An electron in a disc with a magnetic field and a flux line: hypervirial bounds

In effective atomic units, H = ½(−i∇ + A)² acts in the 2D continuum region r < 0.25, with ψ = 0 at r = 0.25. The vector potential A_φ = 32r + 0.5/r describes a uniform field B = 64 and a line of 0.5 flux quanta at the centre. States go as e^(imφ). The wave function is regular at r = 0. Use moments of the density to locate E, the second level with m = 0, and its force on the wall at r = R = 0.25, meaning −∂E/∂R at fixed potential. Levels are counted within that sector.

Bounds, including intermediate ones, are rounded outwards (lower ones down, upper ones up). Gaps come from the printed numbers.

Here ½(m/r + A_φ)² = 0.125/r² + 16 + 512r², so the kinetic energy has angular momentum 1/2. With r = 0.25x and e = 0.125E, u = √r × (radial function) obeys −u″ + Qu = eu, where Q = 2 + 4x². Let ∫u² dx = 1 and w = u′(1)². For g(0) = 0, the commutator with g∂ + ∂g gives ⟨Dg⟩ = g(1)w, where Dg = ½g‴ + 2(e − Q)g′ − Q′g. So
  g = x: w = 2e − 4 − 16⟨x²⟩
  g = x²: w = 4e⟨x⟩ − 8⟨x⟩ − 24⟨x³⟩
  g = x³: w = 6e⟨x²⟩ + 3 − 12⟨x²⟩ − 32⟨x⁴⟩
  g = x⁴: w = 8e⟨x³⟩ + 12⟨x⟩ − 16⟨x³⟩ − 40⟨x⁵⟩
  g = x⁵: w = 10e⟨x⁴⟩ + 30⟨x²⟩ − 20⟨x⁴⟩ − 48⟨x⁶⟩
  g = x⁶: w = 12e⟨x⁵⟩ + 60⟨x³⟩ − 24⟨x⁵⟩ − 56⟨x⁷⟩
  g = x⁷: w = 14e⟨x⁶⟩ + 105⟨x⁴⟩ − 28⟨x⁶⟩ − 64⟨x⁸⟩
If Dg > 0 inside and g(1) ≤ 0, the two sides have opposite signs, so no level has that e. Dg is linear in e, so checking two energies excludes all between. The windows below are placed knowing the levels, from local-energy bounds.

g = −5x² + 9x³ + 32x⁴ − 96x⁵ + 85x⁶ − 25x⁷ has g(1) = 0 and
  Dg = e(−20x + 54x² + 256x³ − 960x⁴ + 1020x⁵ − 350x⁶) + 27 + 424x − 2988x² + 4708x³ − 993x⁴ − 3320x⁵ + 5308x⁶ − 4760x⁷ + 1600x⁸.
At e = 20 that is 27 + 24x − 1908x² + 9828x³ − 20193x⁴ + 17080x⁵ − 1692x⁶ − 4760x⁷ + 1600x⁸, which stays above 2.7 on 0 < x < 1, coming closest near x = 0.65.
At e = 26 that is 27 − 96x − 1584x² + 11364x³ − 25953x⁴ + 23200x⁵ − 3792x⁶ − 4760x⁷ + 1600x⁸, which stays above 0.81 on 0 < x < 1, coming closest near x = 0.21.
This excludes 20 ≤ e ≤ 26.

g = 2x − 18x² − 33x³ + 364x⁴ − 737x⁵ + 590x⁶ − 168x⁷ has g(1) = 0 and
  Dg = e(4 − 72x − 198x² + 2912x³ − 7370x⁴ + 7080x⁵ − 2352x⁶) − 107 + 4512x − 21746x² + 30008x³ − 1844x⁴ − 28720x⁵ + 40080x⁶ − 33040x⁷ + 10752x⁸.
At e = 29 that is 9 + 2424x − 27488x² + 114456x³ − 215574x⁴ + 176600x⁵ − 28128x⁶ − 33040x⁷ + 10752x⁸, which stays above 6.1 on 0 < x < 1, coming closest near x = 0.27.
At e = 31 that is 17 + 2280x − 27884x² + 120280x³ − 230314x⁴ + 190760x⁵ − 32832x⁶ − 33040x⁷ + 10752x⁸, which stays above 0.34 on 0 < x < 1, coming closest near x = 0.25.
This excludes 29 ≤ e ≤ 31.

Local-energy bounds show that the second level is the only one between e = 31 and 67, with the next Δ ≈ 49.4 higher. For each degree of g, linear programs extend chains of excluded windows inwards from those two values until the steps become small, each aimed part of the way to the known level and checked exactly. On what is left, any g with g(1) = 1 puts w between the extremes of Dg.
degree | new windows | e ≥ | e ≤ | gap/Δ | w ≥ | w ≤ | seconds
4 | 0 | 31 | 67 | 0.73 | – | – | 0.05
6 | 0 | 31 | 67 | 0.73 | – | – | 0.07
8 | 1 | 32 | 67 | 0.71 | – | – | 0.1
10 | 3 | 40 | 67 | 0.55 | – | – | 0.2
12 | 16 | 42.32 | 43.19 | 0.018 | 75.4 | 77.2 | 0.6
14 | 16 | 42.742 | 42.808 | 0.0013 | 76.31 | 76.45 | 0.8
16 | 16 | 42.7641 | 42.7674 | 6.7e-5 | 76.3600 | 76.3664 | 1
The best of these give 342.112 ≤ E ≤ 342.140, and the force w/(2R³) = w/0.03125 lies between 2443.52 and 2443.73.

The eigenfunction has e ≈ 42.77, ⟨x⟩ ≈ 0.5025 and ⟨x²⟩ ≈ 0.3230 (uncertified), so the first relation reads w ≈ 85.54 − 4.00 − 5.17 ≈ 76.4.